A particle in a convex pentagon

The vertices are A(0, 0), B(6, 2), C(5, 3), D(1, 3) and E(0, 1). Bound the lowest eigenvalue λ of the continuum −∇² with hard walls.

Bounds are rounded outwards (lower ones down, upper ones up), and mean energies are rounded up. Gaps and errors come from the printed bounds.

Each side has a linear function d that vanishes on it, and a point's distance from it is d/|∇d|.

side | function | length | value at (2, 2) | length/distance
AB | d₁ = 3y − x | 2√10 | 4 | 5
BC | d₂ = 8 − x − y | √2 | 4 | 1/2
CD | d₃ = 3 − y | 4 | 1 | 4
DE | d₄ = 2x + 1 − y | √5 | 3 | 5/3
EA | d₅ = x | 1 | 2 | 1/2

The area is S = 10.5, the perimeter P = 14.975, and the last column adds up to Q = 11.667. As 2d₁ + 5d₃ + d₄ = 16, the inradius is R ≤ 16/(2√10 + 5 + √5) ≤ 1.180. With j = 2.4048255… the first zero of J₀, the classical inequalities for convex regions give:

name | inequality | bound
Hersch | λ ≥ (π/2R)² | 1.772
Makai | λ ≥ (πP/4S)² | 1.254
Faber–Krahn | λ ≥ πj²/S | 1.730
Pólya–Szegő | λ ≤ j²Q/2S | 3.213
Pólya | λ ≤ (πP/2S)² | 5.019

Next, |∇ψ|² = (4/21)(∂xψ − 2∂yψ)² + (1/6)(∂xψ + ∂yψ)² + (1/14)(3∂xψ + ∂yψ)². The longest chords in these directions are (8/7)×(1, −2) (between D and (15/7, 5/7)), 3×(1, 1) (between A and (3, 3)) and 2×(3, 1) (between B and A). On a chord t×v, the squared derivative along v costs at least π²/t², so λ ≥ π²(7/48 + 1/54 + 1/56) ≥ 1.798.

Barta's bound is the infimum of −∇²φ/φ for a positive φ. With φ = d₁ d₂^0.3 d₃^0.8 d₄^0.4 d₅^0.5 that ratio is

0.42/d₂² + 0.16/d₃² + 1.2/d₄² + 0.25/d₅² + 1.2/(d₁d₂) + 4.8/(d₁d₃) + 4/(d₁d₄) + 1/(d₁d₅) − 0.48/(d₂d₃) + 0.24/(d₂d₄) + 0.3/(d₂d₅) − 0.64/(d₃d₄) − 0.8/(d₄d₅).

Exact Bernstein coefficients on 18 triangles show it to be at least 1.66. At (1.7, 2), where d = (4.3, 4.3, 1, 2.4, 1.7), it is 1.673. This bound is below Hersch's.

Crouzeix–Raviart elements prove λ₂ ≥ 4.32, so Temple's bound is mean − variance/(4.32 − mean). The trial states are d₁d₂d₃d₄d₅ times a polynomial. The mean energy and variance below belong to the polynomial that is best for Temple, and Rayleigh's upper bound has its own.

degree | terms | mean | variance | Temple | Rayleigh | gap/Rayleigh | time
0 | 1 | 3.561 | 12.2 | no bound | 3.561 | – | 8 ms
1 | 3 | 2.8941 | 0.987 | 2.201 | 2.817 | 22% | 10 ms
2 | 6 | 2.873 | 0.632 | 2.436 | 2.729 | 11% | 10 ms
4 | 15 | 2.9272 | 0.5104 | 2.560 | 2.702 | 5.3% | 20 ms
6 | 28 | 2.898 | 0.392 | 2.622 | 2.698 | 2.8% | 30 ms
8 | 45 | 2.871 | 0.334 | 2.640 | 2.69614 | 2.1% | 50 ms

Lehmann–Goerisch with 741 quintic finite-element functions gives 2.695380 ≤ λ ≤ 2.695382. Measured from the latter, Temple's error at degree 8 is about 73 times Rayleigh's. At E, with 153.4°, ψ grows as r^1.17, but these polynomials as r².